Torsional levels of vinyl hypofluorite

Let φ be the F–O–C–C dihedral angle of vinyl hypofluorite (SMILES C=COF). In cm⁻¹, on 2π-periodic functions,

H = −(d/dφ)F(d/dφ) + V, F = 2.75 + 0.88 cos φ + 0.58 cos 2φ + 0.14 cos 3φ,
V = 762 + 147 cos φ − 417 cos 2φ − 488 cos 3φ + 18 cos 4φ − 22 cos 5φ.

V was fitted to MP2/def2-TZVPP energies along a relaxed scan (rms error 6 cm⁻¹), and F to the inverse reduced moment of inertia; the rounded numbers define H. Let E₀ < E₁ < … be the levels whose states are even in φ. Bound the ground level E₀ and the spacings above it, and find what they prove about the shape of vinyl hypofluorite. All claims are about this model, not about experiment.

Bounds, including derived ones, the tabulated min U and any figure marked "at least", are rounded outwards (lower ones down, upper ones up). Percentages come from the printed numbers.

Between 0° and 180°, V peaks at 67° (1544.3) and 180° (726.0). The well at 0° has V = 0.00 and V″ = 6175.0, so its harmonic quantum is √(2·4.3500·6175.0) = 231.78 and its harmonic ground level 115.89. The well at 135° has V = 279.38 and V″ = 3905.6, so its harmonic quantum is √(2·2.2255·3905.6) = 131.85 and its harmonic ground level 345.31.

For any S(φ), Barta's inequality with exp S gives E₀ ≥ min U, where U = V − (FS′)′ − FS′². A cosine series S makes U a polynomial in cos φ, whose minimum is checked by Sturm's theorem.

S = 13 cos φ gives U ≈ 554.1 + 147.7 cos φ − 224.0 cos 2φ − 451.3 cos 3φ + 46.1 cos 4φ − 16.1 cos 5φ, with the minima 56.5 at 0° and 58.3 at 130°.

S = 16.68 cos φ + 2.23 cos 2φ gives a U with the minima 110.915 at 8° and 111.179 at 128°.

S = 18.813 cos φ + 3.126436 cos 2φ − 0.62354 cos 3φ gives a U with the minima 111.8249 at 0°, 111.8249 at 14° and 111.8250 at 121°.

cosines in S | best min U found | distance to the upper bound 111.837115, relative to the zero-point energy 112 | time
1 | 56.5 | 49% | 70 ms
2 | 110.91 | 0.83% | 100 ms
3 | 111.824 | 0.012% | 200 ms
4 | 111.837038 | 6.9×10⁻⁵% | 400 ms

Excited levels need another argument. Keep cos mφ for m ≤ M. Within the omitted waves H ≥ 2.11m², and only the first 5 of them couple back, so a finite matrix bounds every level from below. That floor passes E₁ only from m ≈ √(343.5/2.11) = 12.8. The upper ends are Ritz values, and the results after this table use M = 32. Rows that would repeat the one above are left out.

M | E₀ | E₁ | time
4 | [−153, 224] | [−52, 421] | 7 ms
8 | [−4, 124] | [75, 352] | 9 ms
12 | [108.7, 112.4] | [223, 344] | 10 ms
16 | [111.820, 111.845] | [343.432, 343.512] | 20 ms
20 | [111.837066, 111.837145] | [343.49937, 343.49966] | 20 ms
24 | [111.837114, 111.837115] | [343.499560, 343.499561] | 30 ms

In this table Barta's bound with 4 cosines is passed at M = 20. The lowest harmonic level, 115.89, is too high by at least 4.0.

With E₁ in [343.499560, 343.499561], the spacing E₁ − E₀ is 231.66 to 231.67. The same truncation works in the other sector, where the bounds are subtracted before rounding. Among sin mφ, the lowest level is 219.77 to 219.78 above E₀. E₀ is about 614.2 below the lowest peak, at 180°.

Which levels belong to the well at 135°? A Ritz vector's residual, over the certified distance to the neighbouring levels, bounds the error in any probability (Davis–Kahan), here by 2×10⁻⁶. The weights from 67° to 180°, with its symmetric images, are:

level | energy | weight
E₀ | [111.837114, 111.837115] | ≤ 0.001
E₁ | [343.499560, 343.499561] | ≥ 0.999

So E₁ is the first of these levels to lie mostly in that range, and it is below the well's rim, 1544.3. That conformer of vinyl hypofluorite is 231.66 to 231.67 cm⁻¹ above the ground level. Against the well at 0°, the minima alone would say 279.38, and the harmonic levels 229.42.

Gaps and ratios use the printed bounds unless stated. Intermediate decimals and uncertified values are each rounded from full precision.